Raising a 2-RDM bound without knowing the answer: 8 electrons in 7 orbitals of thioketene with its C1–C2–S angle at 120°

Thioketene (C₂H₂S, SMILES C=C=S, with its heavy atoms numbered from the left), with its C1–C2–S angle set to 120°. It lies in the xy plane. Bond lengths in Å: C1–C2 1.29; C2–S 1.56. We keep 8 electrons in 7 localized RHF/6-31G orbitals, and freeze the other 22. Filled in the mean field: 1 = σ(C2–S), 2 = πz(C1–C2), 3 = π(C2–S), 4 = pz(S). Empty: 5 = π*(C2–S), 6 = πz*(C1–C2), 7 = σ*(C2–S).

H = Σ h_pq E_pq + ½ Σ (pq|rs)(E_pq E_rs − δ_qr E_ps), where E_pq = a_p†a_q + b_p†b_q, and a and b annihilate up and down electrons. Our bounds are for this finite model, defined by these rounded integrals, with h_pq = h_qp, (pq|rs) = (qp|rs) = (rs|pq) and all others zero. Repulsion integrals under 12 were replaced by their mean field. All energies are in millihartree.
h11 = −4009, h22 = −2758, h33 = −3040, h44 = −2843, h55 = −2886, h66 = −2531, h77 = −2778, h13 = −41, h15 = −88, h17 = −154, h24 = −214, h26 = 436, h35 = −128, h37 = 69, h46 = 13, h57 = 27
(11|11) = 683, (11|22) = 377, (11|33) = 453, (11|44) = 410, (11|55) = 459, (11|66) = 412, (11|77) = 566, (22|22) = 466, (22|33) = 312, (22|44) = 249, (22|55) = 349, (22|66) = 463, (22|77) = 348, (33|33) = 411, (33|44) = 359, (33|55) = 417, (33|66) = 335, (33|77) = 418, (44|44) = 456, (44|55) = 340, (44|66) = 273, (44|77) = 397, (55|55) = 458, (55|66) = 377, (55|77) = 437, (66|66) = 483, (66|77) = 382, (77|77) = 524
(12|12) = 21, (13|13) = 54, (14|14) = 32, (15|15) = 26, (16|16) = 26, (17|17) = 121, (26|26) = 137, (27|27) = 12, (34|34) = 17, (35|35) = 138, (36|36) = 13, (37|37) = 23, (46|46) = 30, (47|47) = 22, (56|56) = 15, (57|57) = 36, (67|67) = 21
(11|15) = 24, (11|17) = 67, (11|24) = 41, (11|26) = −116, (11|35) = 44, (11|37) = −25, (22|17) = 79, (22|35) = 86, (22|46) = −56, (22|57) = 32, (33|17) = 14, (33|24) = 22, (33|26) = −71, (33|35) = 15, (33|37) = −17, (44|13) = 20, (44|15) = 13, (44|17) = −54, (44|24) = 14, (44|26) = −42, (44|35) = −67, (44|37) = −13, (44|46) = 51, (44|57) = −18, (55|13) = −17, (55|17) = 52, (55|24) = 23, (55|26) = −90, (55|35) = 66, (66|17) = 88, (66|26) = −17, (66|35) = 91, (66|46) = −53, (66|57) = 27, (77|15) = 20, (77|17) = 47, (77|24) = 30, (77|26) = −99, (77|35) = 24, (77|37) = −12
(12|14) = 17, (12|16) = −22, (12|27) = 14, (12|67) = −19, (13|15) = 14, (13|17) = −24, (13|26) = 19, (13|35) = −37, (13|57) = 27, (14|16) = −13, (14|47) = −20, (14|67) = −16, (15|35) = −16, (15|37) = 15, (16|27) = −15, (16|67) = 21, (17|26) = −44, (17|35) = 90, (17|46) = −38, (17|57) = 23, (24|26) = −34, (26|35) = −42, (27|67) = −14, (35|46) = −43, (35|57) = 19

We want a good lower bound on the energy E of the lowest singlet, and will compare with a trial state only at the end. The variational 2-RDM (two-electron reduced density matrix) lower bound, or bootstrap, is a semidefinite program. Its unknowns are the one- and two-body moments (expectation values), and it minimizes ⟨H⟩ under conditions that the true state meets. The moments that it finds, the minimizer, need not be those of any state. They can be taken real, and averaged over spin rotations and the changes of orbitals' signs that leave H unchanged. We start with the sum rules ⟨N⟩ = 8, ⟨E_pq N⟩ = 8⟨E_pq⟩ and ⟨S²⟩ = 0, and with ⟨O†O⟩ ≥ 0 for every O that removes two electrons (the P condition), adds two (Q) or moves one (G). At each step we try further conditions, going on to larger ones, up to a limit, if none gains much. We shortlist them by their results, and from that list keep the cheapest that gains at least two thirds as much as the best.

For orbital 1, say, α1 = a1†a1, β1 = b1†b1, α1′ = 1 − α1, n1 = E11, m1 = 2 − n1, S1 is its spin, and z1, s1 and d1 project on zero, single and double occupation. Numbers are computed in floating point unless they are called proved. Proved bounds are rounded outwards. Unproved energies and gains can be off by 1 in their last digit, as we round them so that they add up. Working uses the printed numbers, an expectation value given without working uses the unrounded moments, and a 0 may be a small number rounded.

Step 1. P, Q and G give −14994.086. We show a few of the moments, rounded, in units of 10⁻⁴.
moment | meaning | minimizer
n5 | electrons in π*(C2–S) | 1362
m3 | holes in π(C2–S) | 1126
n6 | electrons in πz*(C1–C2) | 880
m3n5 | holes in π(C2–S) times electrons in π*(C2–S) | 2108
m2n6 | holes in πz(C1–C2) times electrons in πz*(C1–C2) | 1564
n5n6 | electrons in π*(C2–S) times electrons in πz*(C1–C2) | 494
S3·S5 | spin correlation of π(C2–S) and π*(C2–S) | −96
S4·S5 | spin correlation of pz(S) and π*(C2–S) | −94
S4·S6 | spin correlation of pz(S) and πz*(C1–C2) | −59
E53² | a pair from π(C2–S) to π*(C2–S) | −4093
E62² | a pair from πz(C1–C2) to πz*(C1–C2) | −3659
E53E64 | electrons from π(C2–S) to π*(C2–S) and from pz(S) to πz*(C1–C2) | 1650

Erdahl's T1 condition is ⟨O†O + OO†⟩ ≥ 0 for any sum O of products of three annihilators. The three-body terms cancel. T2 is like T1, but for products of a creator followed by two annihilators. The negative eigenvalues of the whole T1 matrix, over spin orbitals, add up to −2207 in those units, with most weight on products of the orbitals 236 (10%), 246 (7%), 256 (7%) and 126 (6%). Those of T2 add up to −10697, led by 5†26 (3%), 2†46 (3%), 6†26 (2%) and 6†56 (2%).

To find the numbered tests, we scan thousands of simple inequalities at the minimizer, and pick a few that it breaks, favouring short ones with a large estimated gain.

(1) An odd number of electrons in πz(C1–C2), pz(S) and πz*(C1–C2) leaves a net spin. With Y = m2 + m4 − n6 − 1 and T = S2 + S4 + S6, Y + 2Tz is odd, so its square is at least 1, and averaging over rotations gives 3Y² + 4T² ≥ 3.
⟨Y²⟩ = ⟨1 − m2 − m4 + 3 n6 + 2 z2 + 2 z4 + 2 d6 + 2 m2m4 − 2 m2n6 − 2 m4n6⟩ = 10000 − 825 − 316 + 3(880) + 2(360) + 2(46) + 2(406) + 2(269) − 2(1564) − 2(414) = 9705
⟨T²⟩ = ⟨¾ s2 + ¾ s4 + ¾ s6 + 2 S2·S4 + 2 S2·S6 + 2 S4·S6⟩ = ¾(105) + ¾(223) + ¾(68) + 2(−24) + 2(−18) + 2(−59) = 95
⟨3Y² + 4T² − 3⟩ = 3(9705) + 4(95) − 30000 = −505, which is impossible.

(2) The spin of π*(C2–S) can couple to πz*(C1–C2) only while that holds one electron, and S5·S6 is −¾ in a singlet and ¼ in a triplet. So S5·S6 ≤ ¼ s6.
⟨¼ s6 − S5·S6⟩ = ¼(68) − 33 = −16, which is impossible.

(3) This tests the amplitude for moving an electron from πz(C1–C2) to pz(S) with the T2 operators u = b6†a4a6 and v = b6†a2a6, writing (u,v) for ⟨u†v + vu†⟩.
(u,u) = ⟨α4α6β6′ + α4′α6′β6⟩ = ⟨½ n6 − d6 + ⅔ S4·S6⟩ = ½(880) − 406 + ⅔(−59) ≈ −5.3, which is already impossible
(v,v) = ⟨α2α6β6′ + α2′α6′β6⟩ = ⟨½ n6 − d6 + ⅔ S2·S6⟩ = ½(880) − 406 + ⅔(−18) = 22
(u,v) = ⟨a4†a2α6 − a4†a2β6⟩ = ⟨−⅙ E42n6 − ⅓ E62E46⟩ = −⅙(287) − ⅓(−83) ≈ −20.2
For O = 2u + v, (O,O) = 4(−5.3) + 22 + 4(−20.2) = −80, which is impossible.

T2′ extends T2 by letting each of its two squares add its own single annihilators, on any of the same orbitals, to O. Braces limit O to some orbitals. Three sets in braces give the orbitals for each of O's three factors. We can ask that a few orbitals have a positive reduced density matrix, with only the electron numbers and spins that the other orbitals can complete. Its higher moments are new unknowns, shared with any other condition on those orbitals.
A condition's cost is its number of Lagrange multipliers: one for an equation or inequality, and r(r + 1)/2 for each spin block with r rows, which makes 3724 for P, Q and G. Its least eigenvalue is that of its matrix at the current minimizer, in the moments' units, with a row for each distinct product of operators. Its gain is the rise in the bound when we add it and solve again. A density matrix has a row for each allowed state. Higher moments are chosen to make the least eigenvalue as large as possible, even where kept conditions share them.
To search for good orbitals for a type of condition, we estimate the gains of many choices, solve with up to three of the most promising, and list the best. Other candidates may just take the orbitals of a numbered test. In all we solve with 16 conditions, and list 9.
condition | cost | least eigenvalue | gain
(2) alone | 1 | – | 0.024
(3) alone | 1 | – | 0.185
(1) alone | 1 | – | 0.302
density matrix of {5,6} | 15 | −8.0 | 0.024
(1) for every choice of orbitals | 35 | – | 0.303
density matrix of {2,4,6} | 105 | −5.0 | 1.055
T1 on {1,3,5,7} | 220 | −51 | 0.863
T2′ on {4,6}†{2,4}{2,6} | 231 | −48 | 0.542
T1 on {2,4}{5,6}{3,4,6} | 246 | −46 | 0.731
We keep the density matrix of {2,4,6}, and the bound rises to −14993.031.

Step 2. From here on we mostly pick moments that have changed a lot, or that a test below depends on.
moment | meaning | last minimizer | minimizer
n7 | electrons in σ*(C2–S) | 251 | 228
m2n5 | holes in πz(C1–C2) times electrons in π*(C2–S) | 431 | 187
S1·S7 | spin correlation of σ(C2–S) and σ*(C2–S) | −59 | −56
S4·S5 | spin correlation of pz(S) and π*(C2–S) | −94 | −37
E64E35 | electrons from pz(S) to πz*(C1–C2) and from π*(C2–S) to π(C2–S) | −453 | −416

The negative eigenvalues of T1 add up to −1555, led by 236 (9%), 157 (7%), 167 (6%) and 357 (4%). Those of T2 add up to −8199, led by 5†26 (3%), 3†35 (3%), 3†15 (2%) and 3†16 (2%).

(4) The spin of σ*(C2–S) can't pair fully with σ(C2–S) and π*(C2–S) at once. They have spin j ≤ 1, and its product with a spin ½ is at least −(j + 1)/2. So S7·(S1 + S5) ≥ −s7.
⟨s7 + S1·S7 + S5·S7⟩ = 95 + (−56) + (−47) = −8, which is impossible.

(5) The spin of π(C2–S) can couple to σ*(C2–S) only while that holds one electron. So S3·S7 ≤ ¼ s7.
⟨¼ s7 − S3·S7⟩ = ¼(95) − 28 = −4.25, which is impossible.

We solve with 14 conditions, and list 7.
condition | cost | least eigenvalue | gain
(5) alone | 1 | – | 0.007
(5) for every choice of orbitals | 42 | – | 0.007
(4) for every choice of orbitals | 105 | – | 0.011
density matrix of {1,3,7} | 105 | −2.3 | 0.336
T2′ on {3,7}†{7}{1,3} | 115 | −15 | 0.075
T1 on {1,7}{3,5,7}{3,5,7} | 130 | −36 | 0.583
T1 on {1,3,5,7} | 220 | −48 | 0.874
We keep T1 on {1,7}{3,5,7}{3,5,7}, and the bound rises to −14992.448.

Step 3.
moment | meaning | last minimizer | minimizer
m1m3 | holes in σ(C2–S) times holes in π(C2–S) | 198 | 135
m3n7 | holes in π(C2–S) times electrons in σ*(C2–S) | 190 | 129
E74² | a pair from pz(S) to σ*(C2–S) | −787 | −920
E21E76 | electrons from σ(C2–S) to πz(C1–C2) and from πz*(C1–C2) to σ*(C2–S) | 287 | 294
E71E35 | electrons from σ(C2–S) to σ*(C2–S) and from π*(C2–S) to π(C2–S) | 537 | 522

The negative eigenvalues of T1 add up to −1300, led by 236 (9%), 256 (6%), 167 (6%) and 147 (6%). Those of T2 add up to −6782, led by 5†26 (3%), 3†35 (2%), 2†17 (2%) and 3†16 (2%).

(6) This tests the amplitude for moving two electrons from σ(C2–S) and π*(C2–S) to π(C2–S) and σ*(C2–S) with the T2 operators u = b7†a1a7, v = b5†a3a7, w = b6†a2a7 and x = b7†a1a5.
(u,u) = ⟨α1α7β7′ + α1′α7′β7⟩ = ⟨½ n7 − d7 + ⅔ S1·S7⟩ = 11
(v,v) = ⟨α3β5′α7 + α3′β5α7′⟩ = ⟨½ n7 + ¼ m3n5 − ¼ m3n7 − ¼ n5n7 + ⅓ S3·S5 + ⅓ S3·S7 + ⅓ S5·S7⟩ = 515
(w,w) = ⟨α2β6′α7 + α2′β6α7′⟩ = ⟨½ n7 + ¼ m2n6 − ¼ m2n7 − ¼ n6n7 + ⅓ S2·S6 + ⅓ S2·S7 + ⅓ S6·S7⟩ = 435
(x,x) = ⟨α1α5β7′ + α1′α5′β7⟩ = ⟨½ n5 − ¼ m1n5 + ¼ m1n7 − ¼ n5n7 + ⅓ S1·S5 + ⅓ S1·S7 + ⅓ S5·S7⟩ = 574
(u,v) = ⟨−a3†b7†b5a1⟩ = ⟨−⅓ E31E75 − ⅙ E71E35⟩ = 71
(u,w) = ⟨−a2†b7†b6a1⟩ = ⟨−⅓ E21E76 − ⅙ E71E26⟩ = −65
(u,x) = ⟨a7†a5 − a7†a5α1′ − a7†a5β7⟩ = ⟨½ E75 − ½ E75n7 − ⅙ E75m1 − ⅙ E71E15⟩ = −38
(v,w) = ⟨−a3†b6†b5a2⟩ = ⟨−⅓ E32E65 − ⅙ E62E35⟩ = 54
(v,x) = 0
(w,x) = 0
For O = 13u − 2v + 2w + x, (O,O) = 169(11) + 4(515) + 4(435) + 574 − 52(71) + 52(−65) + 26(−38) − 8(54) − 4(0) + 4(0) = −2259, which is impossible.

We solve with 15 conditions, and list 7.
condition | cost | least eigenvalue | gain
(6) alone | 1 | – | 0.182
density matrix of {1,4,7} | 105 | −1.0 | 0.144
T1 on {1,3,5,7} | 220 | −19 | 0.291
T1 on {1,5,7}{1,3,4,7}{3,4,5,7} | 796 | −21 | 0.710
T2 on {5,6,7}†{5,7}{1,2,3} | 837 | −14 | 0.220
T1 on {1,3,4,5,7} | 875 | −22 | 0.728
T2′ on {1,2,7}†{2,4}{1,2,6} | 1066 | −26 | 0.436
We keep T1 on {1,5,7}{1,3,4,7}{3,4,5,7}, and the bound rises to −14991.738.

Step 4.
moment | meaning | last minimizer | minimizer
m1 | holes in σ(C2–S) | 221 | 212
m3n6 | holes in π(C2–S) times electrons in πz*(C1–C2) | 189 | 155
m4n7 | holes in pz(S) times electrons in σ*(C2–S) | 131 | 99
S1·S7 | spin correlation of σ(C2–S) and σ*(C2–S) | −54 | −58
E72² | a pair from πz(C1–C2) to σ*(C2–S) | 42 | −106

The negative eigenvalues of T1 add up to −1251, led by 167 (8%), 236 (7%), 256 (7%) and 237 (5%). Those of T2 add up to −6116, led by 5†26 (3%), 3†35 (2%), 1†23 (2%) and 3†16 (2%).

(7) This tests the amplitude for moving an electron from π*(C2–S) to σ*(C2–S) with the T2 operators u = b7†a5a7, v = b1†a1a5, w = b3†a3a5 and x = b5†a5a7.
(u,u) = ⟨α5α7β7′ + α5′α7′β7⟩ = ⟨½ n7 − d7 + ⅔ S5·S7⟩ = 20
(v,v) = ⟨α1β1′α5 + α1′β1α5′⟩ = ⟨½ m1 − z1 + ⅔ S1·S5⟩ = 69
(w,w) = ⟨α3β3′α5 + α3′β3α5′⟩ = ⟨½ m3 − z3 + ⅔ S3·S5⟩ = 21
(x,x) = ⟨α5β5′α7 + α5′β5α7′⟩ = ⟨½ n5 − d5 + ⅔ S5·S7⟩ = 86
(u,v) = ⟨a1†b7†b1a7⟩ = ⟨−⅔ S1·S7⟩ = 38
(u,w) = ⟨a3†b7†b3a7⟩ = ⟨−⅔ S3·S7⟩ = −15
(u,x) = ⟨b7†b5 − b7†b5α5 − b7†b5α7⟩ = ⟨½ E75 − ½ E75n7 − ½ n5E75⟩ = −17
(v,w) = ⟨−a1†b3†b1a3⟩ = ⟨⅔ S1·S3⟩ = −36
(v,x) = ⟨a7†b1†b5a1⟩ = ⟨−⅙ E75m1 + ⅓ E71E15⟩ = −8
(w,x) = ⟨a7†b3†b5a3⟩ = ⟨−⅙ E75m3 + ⅓ E73E35⟩ = 6
For O = 6u − 5v − 4w + x, (O,O) = 36(20) + 25(69) + 16(21) + 86 − 60(38) − 48(−15) + 12(−17) + 40(−36) − 10(−8) − 8(6) = −305, which is impossible.

We solve with 14 conditions, and list 6.
condition | cost | least eigenvalue | gain
T2 on {1,3,5,7}†{5}{1,3,7} | 378 | −9.2 | 0.197
T1 on {1,3,4,5,7} | 875 | −1.8 | 0.018
T1 on {1,2,4,6,7} | 875 | −22 | 0.553
T1 on {1,7}{1,2,4,5,6}{2,4,5,6,7} | 1411 | −27 | 0.694
T2′ on {1,2,7}†{1,2,7}{2,6,7} | 1446 | −32 | 0.234
T2 on {1,3,5,7}†{1,7}{2,4,6} | 1476 | −31 | 0.581
The last addition has cut the gain of T1 on {1,3,4,5,7} from 0.728 to 0.018. We keep T1 on {1,2,4,6,7}, and the bound rises to −14991.185.

Step 5.
moment | meaning | last minimizer | minimizer
n7 | electrons in σ*(C2–S) | 227 | 224
S1·S2 | spin correlation of σ(C2–S) and πz(C1–C2) | −5 | −14
S5·S6 | spin correlation of π*(C2–S) and πz*(C1–C2) | 23 | 34
E32E65 | electrons from πz(C1–C2) to π(C2–S) and from π*(C2–S) to πz*(C1–C2) | 74 | 25
E53E64 | electrons from π(C2–S) to π*(C2–S) and from pz(S) to πz*(C1–C2) | 1543 | 1611

The negative eigenvalues of T1 add up to −990, led by 236 (9%), 256 (8%), 167 (5%) and 457 (5%). Those of T2 add up to −5229, led by 5†26 (3%), 3†35 (3%), 6†56 (2%) and 3†16 (2%).

(8) This tests the amplitude for moving two electrons from σ(C2–S) and π*(C2–S) to π(C2–S) and σ*(C2–S) with the T2 operators u = b7†a1a7, v = b5†a3a7, w = b6†a2a7 and x = b7†a3a7.
(u,u) = ⟨α1α7β7′ + α1′α7′β7⟩ = ⟨½ n7 − d7 + ⅔ S1·S7⟩ = 16
(v,v) = ⟨α3β5′α7 + α3′β5α7′⟩ = ⟨½ n7 + ¼ m3n5 − ¼ m3n7 − ¼ n5n7 + ⅓ S3·S5 + ⅓ S3·S7 + ⅓ S5·S7⟩ = 504
(w,w) = ⟨α2β6′α7 + α2′β6α7′⟩ = ⟨½ n7 + ¼ m2n6 − ¼ m2n7 − ¼ n6n7 + ⅓ S2·S6 + ⅓ S2·S7 + ⅓ S6·S7⟩ = 426
(x,x) = ⟨α3α7β7′ + α3′α7′β7⟩ = ⟨½ n7 − d7 + ⅔ S3·S7⟩ = 68
(u,v) = ⟨−a3†b7†b5a1⟩ = ⟨−⅓ E31E75 − ⅙ E71E35⟩ = 67
(u,w) = ⟨−a2†b7†b6a1⟩ = ⟨−⅓ E21E76 − ⅙ E71E26⟩ = −58
(u,x) = ⟨a3†a1α7 − a3†a1β7⟩ = ⟨−⅙ E31n7 − ⅓ E71E37⟩ = 7
(v,w) = ⟨−a3†b6†b5a2⟩ = ⟨−⅓ E32E65 − ⅙ E62E35⟩ = 58
(v,x) = ⟨b7†b5α3′ − b7†b5α7⟩ = ⟨−½ E75n7 + ⅓ E75m3 − ⅙ E73E35⟩ = −39
(w,x) = ⟨−a2†b7†b6a3⟩ = ⟨−⅓ E23E76 − ⅙ E73E26⟩ = 8
For O = 6u − v + w − x, (O,O) = 36(16) + 504 + 426 + 68 − 12(67) + 12(−58) − 12(7) − 2(58) + 2(−39) − 2(8) = −220, which is impossible.

We solve with 11 conditions, and list 6.
condition | cost | least eigenvalue | gain
T2 on {5,6,7}†{7}{1,2,3} | 216 | −6.1 | 0.067
T2′ on {3,5,7}†{5}{1,3,7} | 396 | −9.2 | 0.059
T1 on {2,3,4,5,6} | 875 | −37 | 0.147
density matrix of {1,3,5,7} | 902 | −0.53 | 0.928
T1 on {1,7}{1,2,4,5,6}{2,4,5,6,7} | 1411 | −10 | 0.214
T1 on {1,2,3}{4,5,6}{2,5,6,7} | 1953 | −36 | 0.343
We keep the density matrix of {1,3,5,7}, and the bound rises to −14990.257.

Step 6.
moment | meaning | last minimizer | minimizer
m2n5 | holes in πz(C1–C2) times electrons in π*(C2–S) | 191 | 131
m2n7 | holes in πz(C1–C2) times electrons in σ*(C2–S) | 101 | 75
S2·S3 | spin correlation of πz(C1–C2) and π(C2–S) | 17 | 2
S2·S5 | spin correlation of πz(C1–C2) and π*(C2–S) | −33 | −12
E32E65 | electrons from πz(C1–C2) to π(C2–S) and from π*(C2–S) to πz*(C1–C2) | 25 | 141

The negative eigenvalues of T1 add up to −633, led by 236 (10%), 457 (9%), 256 (8%) and 157 (5%). Those of T2 add up to −3247, led by 5†26 (4%), 6†56 (3%), 3†35 (3%) and 6†26 (2%).

(9) This tests the amplitude for moving an electron from π*(C2–S) to σ*(C2–S) with the T2 operators u = b2†a1a7, v = b2†a3a5, w = b2†a1a5 and x = b1†a2a7.
(u,u) = ⟨α1β2′α7 + α1′β2α7′⟩ = ⟨½ m1 − ¼ m1m2 − ¼ m1n7 + ¼ m2n7 + ⅓ S1·S2 + ⅓ S1·S7 + ⅓ S2·S7⟩ = 14
(v,v) = ⟨β2′α3α5 + β2α3′α5′⟩ = ⟨½ m3 − ¼ m2m3 + ¼ m2n5 − ¼ m3n5 + ⅓ S2·S3 + ⅓ S2·S5 + ⅓ S3·S5⟩ = 27
(w,w) = ⟨α1β2′α5 + α1′β2α5′⟩ = ⟨½ m1 − ¼ m1m2 − ¼ m1n5 + ¼ m2n5 + ⅓ S1·S2 + ⅓ S1·S5 + ⅓ S2·S5⟩ = 73
(x,x) = ⟨β1′α2α7 + β1α2′α7′⟩ = ⟨½ m2 − ¼ m1m2 + ¼ m1n7 − ¼ m2n7 + ⅓ S1·S2 + ⅓ S1·S7 + ⅓ S2·S7⟩ = 394
(u,v) = ⟨a1†a7†a5a3⟩ = ⟨⅙ E13E75 − ⅙ E73E15⟩ = −14
(u,w) = ⟨−a7†a5α1′ + a7†a5β2′⟩ = ⟨−⅙ E75m1 + ⅓ E75m2 − ⅙ E71E15 − ⅙ E72E25⟩ = 29
(u,x) = ⟨−a2†b2†b1a1⟩ = ⟨−½ E21²⟩ = −38
(v,w) = ⟨−a3†a1 + a3†a1β2′ + a3†a1α5⟩ = ⟨−½ E31 + ⅓ E31m2 + ⅙ E31n5 − ⅙ E32E21 − ⅙ E51E35⟩ = −7
(v,x) = 0
(w,x) = 0
For O = 10u + 4v − 3w + x, (O,O) = 100(14) + 16(27) + 9(73) + 394 + 80(−14) − 60(29) + 20(−38) − 24(−7) + 8(0) − 6(0) = −569, which is impossible.

We solve with 16 conditions, and list 9.
condition | cost | least eigenvalue | gain
(9) alone | 1 | – | 0.016
T2 on {1,2}†{5,7}{1,2,3} | 378 | −6.7 | 0.019
T1 on {1,2,3,4,6} | 875 | −8.1 | 0.091
density matrices of {1,2,4,6} and {2,4,6,7} | 1804 | −0.28 | 0.399
T2′ on {1,2,4,6}†{2,6}{1,2,4,6} | 1806 | −2.4 | 0.022
T1 on {1,3,7}{5,6,7}{1,2,4,5,7} | 2431 | −15 | 0.292
T1 on {1,2,3,4,6,7} | 2695 | −11 | 0.381
T2′ on {1,2,4,6}†{2,6,7}{1,2,4,6} | 4761 | −12 | 0.316
all of T1 | 6958 | −40 | 1.303
We keep all of T1, and the bound rises to −14988.954.

We stop here, at our limit of six steps.

How much is still missing? The bound has risen by 5.132, while the sum of T2's negative eigenvalues, in units of 10⁻⁴, has gone from −10697 to −678. But that sum can't see what T2 itself misses, so a small one doesn't mean a small gap. To know, we need an upper bound.
A configuration lists the number of electrons in each orbital. The upper bound comes from a trial state, here the lowest singlet eigenvector, at −14986.143. Its main configurations, with their weights rounded down, are 2222000 89.7%, 2202200 4.0%, 2022020 3.0%, 1212101 0.66%, 2211110 0.47%, 2121020 0.27%. So the gap was 7.943 and is now 2.811, with 65% of it closed.

These six additions cost 9766. Leaving out each addition in turn would lose 0.024, 0.000, 0.000, 0.000, 0.508 and 1.303. So T1 on {1,2,4,6,7}, for one, could now be dropped. For comparison, P, Q and G would leave 3.419 with all of T1 at a cost of 6958, or 0.295 with all of T2′ at a cost of 74781.

For the conditions that we kept, the Lagrange multipliers write H as a constant plus terms with nonnegative expectation values (a sum-of-squares certificate, too long to print). Rounding them and the trial state, checking in exact arithmetic and rounding the result outwards proves −14988.955 ≤ E ≤ −14986.142.
Evaluating the certificate in the trial state shows where the remaining gap is, rounded so as to add up: 0.046 in P, 0.179 in Q, 1.240 in G, 0.027 in the density matrix of {2,4,6}, 0.378 in the density matrix of {1,3,5,7} and 0.941 in all of T1. The other conditions have under 0.001 each.